How much do the electrons of Pa³⁺ repel?

The protactinium ion Pa³⁺ has 88 electrons and a fixed nucleus, with H = Σᵢ(−½∇ᵢ² − 91/rᵢ) + W (continuum, nonrelativistic, atomic units), where W sums 1/rᵢⱼ over 3828 pairs. Bound ⟨W⟩ and ⟨Σ1/rᵢ⟩ in an exact ground state, of energy E.

Bounds are rounded outwards (lower ones down, upper ones up). The gap and percentages come from the printed numbers.

The Hartree–Fock determinant [Rn] 5f² ³H gives E ≤ −25005. So for any number t, a lower bound L on H + tW gives, in the ground state, t⟨W⟩ ≥ L − E ≥ L + 25005. Smearing the 88 electrons to Gaussians of width s lowers their repulsion, and their difference from a screening charge (charges q shaped like exp(−r²/a²)) has a positive Coulomb energy. Dropping that square gives Onsager's inequality W ≥ Σᵢu(rᵢ) − D, with u(r) = maxₛ[Σq erf(r/√(a² + s²))/r − 1/(√(2π)s)] and D = ΣΣqq′/√(π(a² + a′²)). That leaves independent electrons, whose lowest levels we add up. At t = 0, (q, a) = (4, 0.024), (15.3, 0.088), (37.7, 0.27), (29.8, 0.88) gives D ≤ 9618.30 (the unrounded sum of self-energies near 266, 1061, 2100, 403 and cross terms near 757, 628, 153, 2292, 582, 1377). At a few radii, with one term for each Gaussian and the smeared electron's self-energy last, adding the terms as rounded:

r | best s | u(r) | screened charge 91 − ru
0.01 | 0.012 | 161 + 194 + 157 + 38 − 33 = 517 | 85.8
0.03 | 0.017 | 113 + 186 + 157 + 38 − 23 = 471 | 76.9
0.1 | 0.036 | 40.0 + 132.1 + 149.4 + 38.0 − 11.1 = 348.4 | 56.2
0.3 | 0.084 | 13.3 + 51.0 + 108.9 + 36.6 − 4.7 = 205.1 | 29.5
1 | 0.30 | 4.00 + 15.30 + 37.68 + 25.98 − 1.33 = 81.63 | 9.4
3 | 1.2 | 1.33 + 5.10 + 12.56 + 9.89 − 0.33 = 28.55 | 5.4

Lower bounds on the filled levels of −½∇² − 91/r + u are 1s² −3638.97, 2s² −635.16, 2p⁶ −615.98, 3s² −161.77, 3p⁶ −152.02, 3d¹⁰ −133.41, 4s² −42.15, 4p⁶ −37.59, 4d¹⁰ −28.99, 4f¹⁴ −17.01, 5s² −10.38, 5p⁶ −8.58, 5d¹⁰ −5.40, 6s² −2.66, 6p⁶ −2.16, 5f² −1.78, so E ≥ −15799.86 − 9618.30 ≥ −25419. That gap, 414 or 1.7% of the upper bound's size, gets divided by t, so t can't be small, while a large t distorts the atom.

The ground state's kinetic energy is |E| (virial theorem), so rescaling it gives the sharper 2|E| − t⟨W⟩ ≤ 2√(|E||L|). As |E| − √(|E||L|) grows with |E| here, 25005 may stand for |E|. The table shows both versions.

t | L | ⟨W⟩, plain | ⟨W⟩, rescaled
−1 | −37762 | ≤ 12757 | ≤ 11447
−0.7 | −33439 | ≤ 12049 | ≤ 11175
−0.5 | −30840 | ≤ 11670 | ≤ 11059
−0.3 | −28476 | ≤ 11570 | ≤ 11195
−0.2 | −27387 | ≤ 11910 | ≤ 11640
−0.15 | −26867 | ≤ 12414 | ≤ 12191
−0.07 | −26072 | ≤ 15243 | ≤ 15084
0.07 | −24807 | ≥ 2828 | ≥ 2834
0.15 | −24157 | ≥ 5653 | ≥ 5702
0.2 | −23781 | ≥ 6120 | ≥ 6196
0.3 | −23088 | ≥ 6390 | ≥ 6517
0.5 | −21918 | ≥ 6174 | ≥ 6377
0.7 | −20999 | ≥ 5722 | ≥ 5972

At t = −0.5, with u and D multiplied by 0.5, (q, a) = (2.4, 0.018), (9.7, 0.06), (31, 0.16), (44.9, 0.41) gives 0.5D ≤ 6544.17 (the unrounded sum of self-energies near 63.8, 313, 1198, 981 and cross terms near 210, 261, 148, 993, 593, 1784) and, per electron, the lower bounds 1s² −3847.88, 2s² −797.30, 2p⁶ −786.72, 3s² −279.97, 3p⁶ −273.89, 3d¹⁰ −262.22, 4s² −126.83, 4p⁶ −123.47, 4d¹⁰ −117.04, 4f¹⁴ −107.99, 5s² −69.47, 5p⁶ −67.65, 5d¹⁰ −64.21, 5f¹⁰ −59.53, so H + tW ≥ −24295.14 − 6544.17 ≥ −30840. Hence ⟨W⟩ ≤ 2(25005 − √(25005 × 30840))/(−0.5) ≤ 11059.

At t = 0.3, with u and D multiplied by 1.3, (q, a) = (4.5, 0.026), (16.7, 0.099), (34.4, 0.33), (15.5, 1.1) gives 1.3D ≤ 9164.71 (the unrounded sum of self-energies near 404, 1461, 1860, 113 and cross terms near 1077, 686, 93.0, 2446, 344, 681) and, per electron, the lower bounds 1s² −3562.11, 2s² −582.62, 2p⁶ −559.05, 3s² −130.99, 3p⁶ −119.77, 3d¹⁰ −98.45, 4s² −24.95, 4p⁶ −20.29, 4d¹⁰ −11.76, 5s² −2.68, 5p⁶ −1.36, 4f¹⁴ −0.77, 20 at the edge of the continuum −0.01, so H + tW ≥ −13922.60 − 9164.71 ≥ −23088. Hence ⟨W⟩ ≥ 2(25005 − √(25005 × 23088))/0.3 ≥ 6517.

So 6517 ≤ ⟨W⟩ ≤ 11059, around the determinant's 9248. The width is 49% of that value and 11 times the energy gap, and rescaling removed 12% of the plain interval. The virial theorem also gives 91⟨Σ1/rᵢ⟩ = ⟨W⟩ + 2|E|, so ⟨Σ1/rᵢ⟩ is between (6517 + 50010)/91 ≥ 621 and (11059 + 50838)/91 ≤ 681. The determinant has 2 × 90.4 + 2 × 21.5 + 6 × 21.5 + 2 × 8.4 + 6 × 8.4 + 10 × 8.3 + 2 × 3.8 + 6 × 3.7 + 10 × 3.6 + 14 × 3.3 + 2 × 1.7 + 6 × 1.7 + 10 × 1.4 + 2 × 1.0 + 2 × 0.7 + 6 × 0.7 ≈ 650, subshell by subshell. The ratio of repulsion to nuclear attraction, ⟨W⟩/(⟨W⟩ + 2|E|), lies between 0.113 and 0.182.